Ising model on the honeycomb lattice, with J₁, J₂, W and h

The infinite honeycomb lattice consists of the integer points (x, y) with x − y not divisible by 3, with metric R² = x² + xy + y². Each site has a spin σ = ±1, and H = Σ J σᵢσⱼ + Σ W σᵢσⱼσₖ − Σ h σᵢ, counting each pair once, with couplings labelled by symmetry class. W acts on every image of the right triangle (−1,0), (1,0), (0,1) (6 per site).

class | R² | example | pairs per site
1 | 1 | (1,0) to (0,1) | 3/2
2 | 3 | (2,0) to (0,1) | 3

Bound the ground-state energy per site, E₀, for (J₁, J₂, W, h) = (−6, 3, −1, 1), (3, 1, 1, 4), (8, 3, 1, 30), (3, 1, −1, 2) and (3, 2, 1, 15).

With spatial averages M = ⟨σ⟩, C = ⟨σᵢσⱼ⟩ and T = ⟨σᵢσⱼσₖ⟩, the energy per site is E = (3/2)J₁C₁ + 3J₂C₂ + 6WT − hM. An inequality that holds in every state of a small cluster can be averaged over all the cluster's symmetry images. That makes it a linear constraint on these moments in any configuration, periodic or not. Below, a, b, c, … are the values on a cluster's sites, in order, and brackets give the classes of their pairs. Each step adds a constraint that the last optimum violates, and minimizes E again. The steps were picked from a wider search, with the final certificate known.

For (−6, 3, −1, 1), E = −M − 9C₁ + 9C₂ − 6T. Term by term, E ≥ −25 at the moments (M, C₁, C₂, T) = (1, 1, −1, 1).
On the pair a (2,0), b (0,1) [in class 2], L₁ = ⟨(1−a)(1−b)⟩ = 1 − 2M + C₂ ≥ 0. It was −2 at the last optimum; now linear programming gives E ≥ −24 at (0, 1, −1, 1).
On the triangle a (1,0), b (2,0), c (0,1) [ab, ac in class 1; bc in 2], ⟨(b+c−a)²⟩ = 3 − 4C₁ + 2C₂ ≥ 1, as the sum is odd, so L₂ = 1 − 2C₁ + C₂ ≥ 0. It was −2; now E ≥ −15 at (0, 0, −1, 1).
On (2,0), (0,1), (1,2) [all pairs in class 2], (a+b+c)² ≥ 1 gives L₃ = 1 + 3C₂ ≥ 0. It was −2; now E ≥ −37/3 at (1/3, 1/3, −1/3, 1).
On (−1,0), (1,0), (0,1) [ac in class 2; abc in T], ⟨(1−a)(1−b)(1−c) + (1+a)(1−b)(1+c)⟩ = 2 − 2M + 2C₂ − 2T, so L₄ = 1 − M + C₂ − T ≥ 0. It was −2/3; now E ≥ −35/3 at (−1/3, 1/3, −1/3, 1).
On (−1,0), (1,0), (0,1) [bc in class 1; abc in T], ⟨(1+a)(1−b)(1+c) + (1+a)(1+b)(1−c)⟩ = 2 + 2M − 2C₁ − 2T, so L₅ = 1 + M − C₁ − T ≥ 0. It was −2/3; now E ≥ −10 at (0, 1/3, −1/3, 2/3).
On a (1,0), b (2,0), c (0,1), d (1,2), add these lines, whose means follow the arrows:
  −(b + c) → −2M
  −(ab + ac) → −2C₁
  2bc + bd + cd → 4C₂
  −(abd + acd) → −2T
Over 2⁴ states the least sum is −2, so L₆ = 1 − M − C₁ + 2C₂ − T ≥ 0. It was −2/3; now E ≥ −23/3 at (−1/3, 1/3, −1/3, 1/3).
On the centred triangle a (1,−1), b (1,0), c (2,0), d (0,1) [ab, bc, bd in 1; ac, ad, cd in 2], ⟨(a−b+c+d+1)²⟩ = 5 + 4M − 6C₁ + 6C₂ ≥ 1, so L₇ = 2 + 2M − 3C₁ + 3C₂ ≥ 0. It was −2/3; now E ≥ −53/7 at (−1/7, 3/7, −1/7, 3/7).
The certificate is E + 53/7 = (9/7)L₂ + (33/14)L₅ + (51/14)L₆ + (1/7)L₇, in which no term is negative. From above, a search of periodic cells suggests σ = +1 only where 4x − y ≡ 1, 2, 5, 7, 10, 11 mod 21 (14-site √7×√7 cell). Per cell 6 of 21 and 24 of 42 pairs are antiparallel, which matches the optimum, so E₀ = −53/7.
Relative to the ordering energy (a uniformly random configuration’s energy minus this one’s), 53/7, the gap went 230%, 217%, 98%, 63%, 54%, 32%, 1.3%, 0, and dropping one constraint reopens it to 14% (L₂), 28% (L₅), 32% (L₆) or 1.3% (L₇). The simpler choice of σ = +1 everywhere has moments (1, 1, 1, 1), so the certificate's nonzero term is L₇ = 4, and it lies (1/7)·4 = 4/7 above the lower bound.

For (3, 1, 1, 4), E = −4M + (9/2)C₁ + 3C₂ + 6T. With L₁ to L₇, E ≥ −77/6 at (1/3, −1, −1/3, −1).
On (1,0), (0,1) [in class 1], L₈ = ⟨(1−a)(1−b)⟩ = 1 − 2M + C₁ ≥ 0. It was −2/3; now E ≥ −23/2 at (0, −1, −1/3, −1).
On the sites of L₂, (a+b+c)² ≥ 1 gives L₉ = 1 + 2C₁ + C₂ ≥ 0. It was −4/3; now E ≥ −59/6 at (1/3, −1/3, −1/3, −1).
On a (1,0), b (2,0), c (0,1), d (0,2), add:
  −(a + c) → −2M
  2ac + ab + cd → 4C₁
  ad + bc → 2C₂
  abd + bcd → 2T
Over 2⁴ states the least sum is −2, so L₁₀ = 1 − M + 2C₁ + C₂ + T ≥ 0. It was −4/3; now E ≥ −69/10 at (3/5, 1/5, 1/5, −1).
On the sites of L₄, ⟨(1−a)(1−b)(1+c) + (1+a)(1−b)(1−c)⟩ = 2 − 2M − 2C₂ + 2T, so L₁₁ = 1 − M − C₂ + T ≥ 0. It was −4/5; now E ≥ −41/6 at (1/3, 1/3, −1/3, −1).
On a (1,0), b (2,0), c (0,1), d (2,1), e (0,2), add:
  −(b + c) − 2a → −4M
  ab + ac + bd + ce → 4C₁
  2bc + ad + ae → 4C₂
  2(bde + cde) + abe + acd + bcd + bce → 8T
Over 2⁵ states the least sum is −4, so L₁₂ = 1 − M + C₁ + C₂ + 2T ≥ 0. It was −4/3; now E ≥ −23/6 at (1/3, −1/3, 1/3, −1/3).
The certificate is E + 23/6 = (1/6)L₈ + L₁₀ + (1/3)L₁₁ + (7/3)L₁₂. Take σ = −1 only at (1,0), (0,2), with periods (3,0), (0,3) (6-site √3×√3 cell). Per cell 6 of 9 and 6 of 18 pairs are antiparallel, which matches the optimum, so E₀ = −23/6.
Relative to the ordering energy, 23/6, the gap went 235%, 200%, 157%, 80%, 78%, 0, and dropping one constraint reopens it to 1.7% (L₈), 12% (L₁₀), 7.0% (L₁₁) or 78% (L₁₂). For general couplings the multipliers are (6J₂ + 4h − 3J₁ − 12W)/6 on L₈, (3J₁ − 3J₂ − h)/2 on L₁₀, (3J₁ − 15J₂ + 12W − h)/6 on L₁₁ and (6J₂ + 6W + h − 3J₁)/3 on L₁₂. Varying J₂ alone, the proof holds for 5/6 ≤ J₂ ≤ 17/15.

For (8, 3, 1, 30), E = −30M + 12C₁ + 9C₂ + 6T. With L₁ to L₁₂, E ≥ −117/7 at (3/7, −1/7, −1/7, −1/7).
On the sites of L₇, ⟨(a+b+c+d−1)²⟩ = 5 − 8M + 6C₁ + 6C₂ ≥ 1, so L₁₃ = 2 − 4M + 3C₁ + 3C₂ ≥ 0. It was −4/7; now E ≥ −33/2 at (1/2, 0, 0, −1/4).
On the sites of L₁₂, add:
  −(d + e) − 2(a + b + c) → −8M
  ab + ac + bd + ce → 4C₁
  2bc + ad + ae → 4C₂
  abe + acd + bde + cde → 4T
Over 2⁵ states the least sum is −4, so L₁₄ = 1 − 2M + C₁ + C₂ + T ≥ 0. It was −1/4; now E ≥ −15 at (3/5, 1/5, 1/5, −1/5).
On the regular hexagon a (1,0), b (2,0), c (0,1), d (2,1), e (0,2), f (1,2), add:
  −6(a + b + c + d + e + f) → −36M
  2(ab + ac + bd + ce + df + ef) → 12C₁
  2(ad + ae + bc + bf + cf + de) → 12C₂
  abe + abf + acd + acf + adf + aef + bcd + bce + bde + bef + cde + cdf → 12T
Over 2⁶ states the least sum is −16, so L₁₅ = 4 − 9M + 3C₁ + 3C₂ + 3T ≥ 0. It was −4/5; now E ≥ −14 at (1/2, 0, 0, 1/6).
The certificate is E + 14 = (3/4)L₁ + (15/4)L₈ + (3/4)L₁₃ + 2L₁₅. Take σ = −1 only where 4x − y ≡ 1, 11 mod 12 (8-site cell). Per cell 6 of 12 and 12 of 24 pairs are antiparallel, which matches the optimum, so E₀ = −14.
Relative to the ordering energy, 14, the gap went 19%, 18%, 7.1%, 0, and dropping one constraint reopens it to 0.79% (L₁), 36% (L₈), 7.1% (L₁₃) or 7.1% (L₁₅). As C₁ = −(3/4)L₁ + (1/4)L₈ + (1/4)L₁₃, any configuration within ε of E₀ has −ε ≤ C₁ ≤ (1/3)ε.

For (3, 1, −1, 2), E = −2M + (9/2)C₁ + 3C₂ − 6T. With L₁ to L₁₅, E ≥ −17/2 at (1/5, −3/5, 1/5, 1).
On the sites of L₅, ⟨(1−a)(1−b)(1−c) + (1−a)(1+b)(1+c)⟩ = 2 − 2M + 2C₁ − 2T, so L₁₆ = 1 − M + C₁ − T ≥ 0. It was −4/5; now E ≥ −47/6 at (−1/3, −1/3, −1/3, 1).
On the rectangle a (0,−1), b (−1,0), c (1,0), d (0,1), add:
  ab + cd → 2C₁
  −(abc + abd + acd + bcd) → −4T
Over 2⁴ states the least sum is −2, so L₁₇ = 1 + C₁ − 2T ≥ 0. It was −4/3; now E ≥ −9/2 at (1/9, −5/27, −1/3, 11/27).
On a (1,−1), b (1,0), c (2,0), d (−1,1), e (0,1), f (0,2), add:
  −(a + c + d + f) → −4M
  2be + ab + bc + de + ef → 6C₁
  ac + ae + bd + bf + ce + df → 6C₂
  −(abd + ade + bcf + cef) → −4T
Over 2⁶ states the least sum is −4, so L₁₈ = 2 − 2M + 3C₁ + 3C₂ − 2T ≥ 0. It was −16/27; now E ≥ −4 at (1/2, 0, 0, 1/2).
The certificate is E + 4 = (3/16)L₆ + (1/32)L₁₃ + (33/16)L₁₇ + (27/32)L₁₈. Take σ = −1 only at (0,1), (2,1), with periods (2,2), (−2,4) (8-site 2×2 cell). Per cell 6 of 12 and 12 of 24 pairs are antiparallel, which matches the optimum, so E₀ = −4.
Relative to the ordering energy, 4, the gap went 113%, 96%, 13%, 0, and dropping one constraint reopens it to 1.4% (L₆), 73% (L₁₇) or 13% (L₁₈). Dropping just L₁₃ costs nothing. The simpler choice of σ = −1 only where x + y ≡ 0 mod 2 (4-site cell) has moments (0, −1/3, −1/3, 0), so the certificate's nonzero terms are L₆ = 2/3 and L₁₇ = 2/3, and it lies (3/16)·(2/3) + (33/16)·(2/3) = 3/2 above the lower bound.

For (3, 2, 1, 15), E = −15M + (9/2)C₁ + 6C₂ + 6T. With L₁ to L₁₈, E ≥ −15/2 at (1/3, 1/3, −1/3, −1/3).
On a (2,−2), b (0,−1), c (1,−1), d (3,−1), e (−1,0), f (1,0), g (2,0), k (−1,1), l (0,1), m (2,1), o (0,2), p (1,2), add:
  −2(a + d) − 3(c + g) − 4(e + l + p) − 8(b + k + m + o) − 18f → −72M
  2(bc + be + ek + gm + kl + lo + mp + op) + ac + cf + dg + fg → 20C₁
  4(bf + bk + fk + fm + fo + mo) + 3(af + df) + 2cg → 32C₂
  2(acd + adg + bcl + bel + cef + cek + ckl + efl + fgp + flp + glm + glo + gop + lmp) + acg + afg + cdf + cdg → 32T
Over 2¹² states the least sum is −36, so L₁₉ = 9 − 18M + 5C₁ + 8C₂ + 8T ≥ 0. It was −2/3; now E ≥ −43/6 at (5/9, 5/9, 1/9, −1/3).
The certificate is E + 43/6 = (2/3)L₁₅ + (1/2)L₁₉. Take σ = −1 only where x + y ≡ 0 mod 3 (6-site √3×√3 cell). Per cell 4 of 9 and 12 of 18 pairs are antiparallel, and the moments are (1/3, 1/9, −1/3, −1/9), so E₀ = −43/6.
Relative to the ordering energy, 43/6, the gap went 4.7%, 0, and dropping one constraint reopens it to 4.7% (L₁₅) or 4.7% (L₁₉). The simpler choice of σ = −1 only where x + y ≡ 0 mod 2 (4-site cell) has moments (0, −1/3, −1/3, 0), so the certificate's nonzero terms are L₁₅ = 2 and L₁₉ = 14/3, and it lies (2/3)·2 + (1/2)·(14/3) = 11/3 above the lower bound.

The searches whose results were kept took 1 s.